A Delsarte–Yudin test of an extended cyclic code of length 43 and dimension 7 over GF(2) as a ground state of 1/r⁴ on S⁴²

N = 128 classical particles lie on the unit sphere in ℝ⁴³, and r is the chord between two. The energy E sums 1/r⁴ over all 8128 pairs, and E₀ is its minimum. The candidate is the sequences of length 42 over GF(2) that obey the linear recurrence with characteristic polynomial z⁷ + z⁶ + z⁵ + z⁴ + z² + 1, each followed by its sum, with each symbol replaced by ±1 and the whole vector normalized.

Bounds are rounded outwards (lower ones down, upper ones up). Unlike other decimals, differences from a bound (also as percentages) use its printed value.

Words that differ in w places have the inner product 1 − (2/43)w. The code is linear, and listing it gives each word's partners as 3 at w = 14, 7 at w = 18, 21 at w = 20, 85 at w = 22, 7 at w = 24, 3 at w = 28, 1 at w = 42.

With t = x·y = 1 − r²/2, a pair has f(t) = 1/(2 − 2t)². The zonal polynomials of S⁴² are P₁ = t, P₂ = (43t² − 1)/42, P₃ = (15t³ − t)/14, P₄ = (705t⁴ − 90t² + 1)/616, … Decimals are calculated from unrounded values, and then rounded.
t | partners n | f | P₂ | P₃ | P₄
−41/43 | 1 | 1849/28224 | 39/43 | −68429/79507 | 0.81475
−13/43 | 3 | 1849/12544 | 3/43 | −637/79507 | −0.0021695
−5/43 | 7 | 1849/9216 | −3/301 | 3685/556549 | −0.00014284
−1/43 | 85 | 1849/7744 | −1/43 | 131/79507 | 5281/3418801
3/43 | 21 | 1849/6400 | −17/903 | −2571/556549 | 0.00093933
7/43 | 7 | 1849/5184 | 1/301 | −557/79507 | −0.0014447
15/43 | 3 | 1849/3136 | 13/129 | 1635/79507 | 0.00079164
So E/N = ½ Σ n f = 16.2699. The candidate's structure factors S_k = 1 + Σ n P_k are S₁ = 0, S₂ = 0, S₃ = 17280/79507, S₄ = 1.9505, so it's a 2-design. Any configuration's S_k are sums of squares, and for h = Σ c_k P_k,
2E/N = 128c₀ − h(1) + Σ n (f − h) + Σ_(k≥1) c_k S_k.
A bound needs h ≤ f and c₁, c₂, … ≥ 0.

In an ideal 3-design, the 127 partners would have Σt = −1, Σt² = 85/43, Σt³ = −1. Gauss quadrature puts them at the roots of 86t² + 43t − 1, that is at −0.5223, 0.0223, with weights 7.03, 119.97. Let h touch f nearby. The divided differences of f at −1/2, −1/2, 0, 0 are
order 0: 1/9, 1/9, 1/4, 1/4
order 1: 4/27, 5/18, 1/2
order 2: 7/27, 4/9
order 3: 10/27
Newton's products expand as
t + 1/2 = 1/2 + P₁
(t + 1/2)² = 47/172 + P₁ + (42/43) P₂
(t + 1/2)²t = 1/43 + (19/60) P₁ + (42/43) P₂ + (14/15) P₃
So h = 1229/4644 + (85/162) P₁ + (238/387) P₂ + (28/81) P₃. The slack f − h = (1/27)(t + 1/2)²t²(13 − 10t)/(1 − t)² is nonnegative on [−1, 1). Hence E₀/N ≥ (128c₀ − h(1))/2 = (128 × 1229/4644 − 7/4)/2, and
16.062 ≤ E₀/N ≤ 16.270.

These bounds differ by 0.208, which is 24% of the 0.858 saved over random positions. Of the slack, 9.8% comes from t = −41/43, 0.9% from t = −13/43, 1.4% from t = −5/43, 1.2% from t = −1/43, 4.2% from t = 3/43, 11.8% from t = 7/43, 52.6% from t = 15/43 and 18.1% from S₃.

Lower degrees give 15.62 (degree 1, contacts at −0.008) and 15.93 (degree 2, contacts at −1, 0.008).